Four particles on a line with contact forces, of masses 1, 1, 3 and 3

In the 1D continuum (ħ = 1), four particles with masses 1, 1, 3 and 3 have
H = p₁²/2 + p₂²/2 + p₃²/6 + p₄²/6 + δ(x₁₂) − δ(x₁₃) − 4δ(x₁₄) − δ(x₂₃) − 4δ(x₂₄).
E is the bottom of the spectrum at zero total momentum, with no exchange symmetry imposed. Here xᵢⱼ = xᵢ − xⱼ.

Final and intermediate bounds are rounded outwards (lower ones down, upper ones up). Percentage gaps come from the printed bounds.

1. Pairs. If the momentum k is conjugate to a separation x, the lowest level of ak² − gδ(x) is −g²/(4a). A sum of such terms is at least the sum of their minima, and repulsions can be dropped. If each particle splits its kinetic energy equally among its attractive pairs, they get a = 1/3, 1/3, 1/3, 1/3, and E ≥ −(2/(1/3) + 2·16/(1/3))/4 = −25.5.

2. Local energy. The kinks of ψ = exp(−(1/4)(−2|x₁₂| + 3|x₁₃| + 12|x₁₄| + 3|x₂₃| + 12|x₂₄|)) cancel every δ. With the particles in a given order, ψ decays along each gap at a rate that sums the coefficients across it. Let Q = Σ (change of rate at a particle)²/(its mass). With rates in units of 1/4, Hψ/ψ = −(1/32)Q. Up to symmetry the orders are
1234: rates 13, 30, 24; Q = 13² + 17² + 6²/3 + 24²/3 = 662
1243: rates 13, 30, 6; Q = 13² + 17² + 24²/3 + 6²/3 = 662
1324: rates 13, 13, 24; Q = 13² + 11² + 24²/3 = 482
1342: rates 13, 13, 13; Q = 13² + 13² = 338
1423: rates 13, 13, 6; Q = 13² + 7² + 6²/3 = 230
3124: rates 6, 13, 24; Q = 6²/3 + 7² + 11² + 24²/3 = 374
By Barta's inequality a worst order, 1234, gives E ≥ −(1/32)·662 = −331/16 ≥ −20.69.

3. The same ψ as a trial state. An order's weight is its relative multiplicity (1 unless marked) over the product of its rates:
Σ weights = 1/9360 + 1/2340 + 1/4056 + 1/2197 + 1/1014 + 1/1872 = 109/39546 ≤ 0.0027563,
Σ weights·Q = 662/9360 + 662/2340 + 482/4056 + 338/2197 + 230/1014 + 374/1872 = 3203/3042 ≥ 1.0529,
so E ≤ −(1/32)·1.0529/0.0027563 ≤ −11.93.

Result: −20.69 ≤ E ≤ −11.93. Relative to the trial state's total binding, 11.93, the gaps are 114% (equal shares) and 73.4% (local energy). Orders equivalent to 1234 hold 3.9% of ψ², and those equivalent to 1423, with the largest weight, hold 35.8%.

The same argument bounds each pair of fragments. Their largest Q (0 for one without attraction) add up to one of these values, each shown for one split:
234 and 1: 15² + 3²/3 + 12²/3 = 276
124 and 3: 10² + 14² + 24²/3 = 488
123 and 4: 1² + 5² + 6²/3 = 38
34 and 12: 0
24 and 13: 12² + 12²/3 + 3² + 3²/3 = 204
So the break-up threshold is at least −(1/32)·488 = −15.25, which is too low for −11.93 to prove binding.

Second case. Four particles with masses 3, 3, 1 and 1 have
H = p₁²/6 + p₂²/6 + p₃²/2 + p₄²/2 − 3δ(x₁₃) − δ(x₁₄) − 3δ(x₂₃) − δ(x₂₄) − 2δ(x₃₄).

1. Pairs. If each particle splits its kinetic energy equally among its attractive pairs, they get a = 1/4, 1/4, 1/4, 1/4, 1/3, and E ≥ −(2·9/(1/4) + 2/(1/4) + 4/(1/3))/4 = −23.

2. Local energy. The kinks of ψ = exp(−(1/4)(9|x₁₃| + 3|x₁₄| + 9|x₂₃| + 3|x₂₄| + 4|x₃₄|)) cancel every δ. With rates in units of 1/4, Hψ/ψ = −(1/32)Q. Up to symmetry the orders are
1234: rates 12, 24, 10; Q = 12²/3 + 12²/3 + 14² + 10² = 392
1243: rates 12, 24, 22; Q = 12²/3 + 12²/3 + 2² + 22² = 584
1324: rates 12, 16, 10; Q = 12²/3 + 4² + 6²/3 + 10² = 176
1342: rates 12, 16, 12; Q = 12²/3 + 4² + 4² + 12²/3 = 128
1423: rates 12, 16, 22; Q = 12²/3 + 4² + 6²/3 + 22² = 560
3124: rates 22, 16, 10; Q = 22² + 6²/3 + 6²/3 + 10² = 608
By Barta's inequality the worst order, 3124, gives E ≥ −(1/32)·608 = −19.

3. The same ψ as a trial state.
Σ weights = 1/2880 + 1/6336 + 1/1920 + 1/2304 + 1/4224 + 1/3520 ≤ 0.0019808,
Σ weights·Q = 392/2880 + 584/6336 + 176/1920 + 128/2304 + 560/4224 + 608/3520 = 337/495 ≥ 0.68080,
so E ≤ −(1/32)·0.68080/0.0019808 ≤ −10.74.

Result: −19 ≤ E ≤ −10.74. Relative to the trial state's total binding, 10.74, the gaps are 114% (equal shares) and 76.9% (local energy). Orders equivalent to 3124 hold 14.3% of ψ², and those equivalent to 1324, with the largest weight, hold 26.3%.

The same argument bounds each pair of fragments. Their largest Q add up to one of these values, each shown for one split:
234 and 1: 13² + 6²/3 + 7² = 230
124 and 3: 3²/3 + 3²/3 + 6² = 42
123 and 4: 9²/3 + 9²/3 + 18² = 378
34 and 12: 4² + 4² = 32
24 and 13: 3²/3 + 3² + 9²/3 + 9² = 120
So the break-up threshold is at least −(1/32)·378 ≥ −11.82, which is too low for −10.74 to prove binding.